Exactly solvable pieces for the spin-3/2 Heisenberg model on the hyperkagome lattice

Spins 3/2 sit on the infinite hyperkagome lattice (corner-sharing triangles in three dimensions). Its 3D cell has six sites (A1 to A6), and A4(0,1,0) is A4 shifted by (0,1,0) cells. Each cell's twelve bonds are equivalent, with J = 1: A1–A2, A1–A3, A1–A4, A1–A5, A2–A4(0,1,0), A2–A5, A2–A6(1,1,0), A3–A4, A3–A5(0,0,1), A3–A6, A4–A6(1,0,0), A5–A6(0,0,−1).
H = Σ J Sᵢ·Sⱼ counts each bond once, with ħ = 1. Bound the ground-state energy per site, e.

Decimal bounds are rounded outwards (lower ones down, upper ones up). Gaps and percentages come from the printed numbers.

Let c be the mean of ⟨S·S⟩ over the bonds. There are 2 bonds per site, so e = 2c. An operator inequality on a small piece, averaged over its symmetry copies, constrains c in any state. Minimizing e under such constraints gives a lower bound. A piece's sites are numbered as listed, and a sum of spins shares its letter with its quantum number.

Single bonds allow −15/4 ≤ c ≤ 9/4, so e ≥ −15/2, with the optimum c = −15/4.

Stars.
(a) On the four-arm star {A1, A2, A3, A4, A5}, K = S₂+S₃+S₄+S₅ and T = S₁+K give S₁·K = (1/2)T(T+1) − (1/2)K(K+1) − 15/8, with minimum −21/2 at (K, T) = (6, 9/2) (next −9 at (5, 7/2), then −15/2 at (4, 5/2)). Its four bonds give 4c ≥ −21/2, which the last optimum's −15 violates.
By (a), e = (1/2)(4c) ≥ −21/4, now at c = −21/8.

Simplices.
(b) On the triangle {A1, A2, A5}, T = S₁+S₂+S₃ gives S₁·S₂ + S₁·S₃ + S₂·S₃ = (1/2)T(T+1) − 45/8, with minimum −21/4 at T = 1/2 (next −15/4 at 3/2, then −5/4 at 5/2). Its three bonds give 3c ≥ −21/4, which the last optimum's −63/8 violates.
By (b), e = (2/3)(3c) ≥ −7/2, now at c = −7/4.

Pieces with weighted inner bonds.
(c) On the bow tie {A1, A2, A5, A3, A4}, K = S₂+S₃, L = S₄+S₅, M = K+L and T = S₁+M give 4S₁·M + 3S₄·S₅ + 3S₂·S₃ = 2T(T+1) − 2M(M+1) + (3/2)L(L+1) + (3/2)K(K+1) − 30, with minimum −69/2 at (K, L, M, T) = (1, 1, 2, 1/2), (1, 2, 3, 3/2) and (2, 2, 4, 5/2) (next −63/2), up to swapping like groups of sites. Its six bonds, counted with their weights, give 22c ≥ −69/2, which the last optimum's −77/2 violates.
By (c), e = (1/11)(22c) ≥ −69/22, now at c = −69/44.

Trial states give upper bounds.
Point the spins in a plane, with A1 at 0°, A2 at 120°, A3 at 120°, A4 at 240°, A5 at 240°, A6 at 0° in every cell. Then c = (9/4)cos 120°, so e ≤ −9/4 = −2.25.
Put A4 and A5 down and A1, A2, A3 and A6 up in every cell. Then 8 of 12 bonds are antiparallel, so c = −3/4 and e ≤ −3/2 = −1.5.
On each antiparallel bond, with i up and j down, now apply exp(−2iθ SˣᵢSʸⱼ), and write s = sin θ, u = cos θ. These gates commute, and a partner of spin S shortens a site's mean spin by u^(2S). Summing 2S over a site's partners gives m = 6 (A1, A2, A3, A6) and 12 (A4, A5). With g = uᵐ⁻¹, a gated bond's ⟨S·S⟩ is multiplied by gᵢgⱼ + s(gᵢ + gⱼ), and any other's by u^(2S) for each partner that its ends don't share:
  c = (3/4)u⁶ − (3/2)u¹⁶ − (3/2)su⁵ − (3/2)su¹¹
At s = 0.14, c ≈ −0.96176 and e ≤ −1.9235.
Or isolate the two-arm stars {A3, A1, A6} and {A2, A5, A4(0,1,0)}, repeated in every cell. Rotation-averaged ground states make all other bonds vanish. On {A3, A1, A6}, K = S₂+S₃ and T = S₁+K give S₁·K = (1/2)T(T+1) − (1/2)K(K+1) − 15/8, with minimum −6 at (K, T) = (3, 3/2). So e ≤ (−2 × 6)/6 = −2.

Each row keeps the pieces above it, except in the last column. Gaps run from the exact fractions above to the −9/4 of the coplanar state, relative to its magnitude.
pieces added | inequalities kept for these pieces (the strongest for each left side) | e ≥ | gap | e ≥ from these and single bonds
single bonds | 2 | −7.5000 | 233% | −7.5000
stars | 1 | −5.2500 | 133% | −5.2500
simplices | 1 | −3.5000 | 56% | −3.5000
pieces with weighted inner bonds | 2 | −3.1364 | 39% | −3.1364
Of the inequalities kept in all rows together, one isn't printed above, as no bound in the table needs it.

So −3.1364 ≤ e ≤ −2.2500.